Levels of a power plus a logarithm, bounded by its classical partition function

In the continuum in three dimensions, H = −∇² + V(r) (ħ = 1, mass ½), with V(r) = r² + 4 ln r. Bound the lowest level E for ℓ = 0, 1, 2, 4, 7, 9 and 10, from integrals of the Boltzmann factor e^(−tV). Errors, in brackets, are relative to the kinetic energy.

Bounds are rounded outwards (lower ones down, upper ones up). Errors come from the printed numbers, unless stated otherwise.

Dividing out r^ℓ makes each of these levels a ground state in D = 3 + 2ℓ dimensions. There the classical partition function is Z = cJ/t^(D/2), with J = ∫r^(D−1) e^(−tV) dr and c = 2^(1−D)/Γ(D/2). Golden–Thompson gives e^(−tE) ≤ Z for every t (Symanzik's bound). One can instead bound the kinetic energy by the density's entropy (log-Sobolev), and then use Gibbs' variational principle. That raises the bound to E ≥ (D ln(e/2) − ln Z)/t, which is exact for an oscillator. For comparison, Hardy's inequality gives E ≥ min[V + 0.25(D − 2)²/r²]. From above, ψ = e^(−tV/2) has the energy ⟨V⟩ + 0.25t²⟨V′²⟩, where V′ = 4/r + 2r. Integrals are enclosed in interval arithmetic, and errors are measured from the middle of a validated node count's interval.

For ℓ = 0, D = 3, c = 1/(2√π) and 2.367 < E < 2.368, with a kinetic energy near 2.82.
- Hardy's inequality gives the minimum of V + 0.25/r², at r ≈ 0.34, so E ≥ −2.04 (156%).
- Symanzik, at t = 0.54: J ≈ 1.367 and ln Z ≈ −0.029, so E ≥ 0.05 (82%).
- Log-Sobolev, at t = 0.49: J ≈ 1.236, so tE is at least about 0.921 − 0.016, and E ≥ 1.84 (19%). Numerically, Gibbs' step causes 87% of the unrounded error.
- The trial state, at t = 0.2: ⟨V⟩ ≈ 7.871 and ⟨V′²⟩ ≈ 70.000, so E ≤ 8.58 (220%).

The log-Sobolev bound in the other sectors:
ℓ | c | t | J | ln Z | lower
1 | 1/(12√π) | 0.66 | 0.7541 | −2.301 | 5.81 (4.7%)
2 | 1/(120√π) | 0.75 | 0.888889 | −4.47075 | 8.824 (1.8%)
4 | 1/(30240√π) | 0.83 | 5.0371 | −8.2476 | 14.003 (0.47%)
7 | 1/(518918400√π) | 0.89 | 469.16 | −13.4981 | 21.027 (0.13%)
9 | 1/(670442572800√π) | 0.91 | 23182.7 | −16.76215 | 25.5011 (0.066%)
10 | 1/(28158588057600√π) | 0.92 | 189986 | −18.42764 | 27.7013 (0.052%)

The other two lower bounds, the trial state's upper bound, and the true level with its uncertified kinetic energy:
ℓ | Hardy | Symanzik | trial state | E between | ⟨T⟩
1 | 3.16 (76%) | 3.66 (63%) | 7.18 (32%) | 5.982 and 5.983 | 3.70
2 | 6.43 (53%) | 6.22 (58%) | 9.35 (9.5%) | 8.9062 and 8.9063 | 4.65
4 | 11.78 (34%) | 10.39 (55%) | 14.16 (1.9%) | 14.0336 and 14.0337 | 6.59
7 | 18.89 (22%) | 15.86 (54%) | 21.083 (0.46%) | 21.0394 and 21.0395 | 9.56
9 | 23.3 (19%) | 19.3 (54%) | 25.536 (0.24%) | 25.50871 and 25.50872 | 11.5
10 | 25.6 (17%) | 20.9 (54%) | 27.730 (0.18%) | 27.70779 and 27.70780 | 12.5

Hardy beats Symanzik for ℓ = 2, 4, 7, 9 and 10, but never beats log-Sobolev here.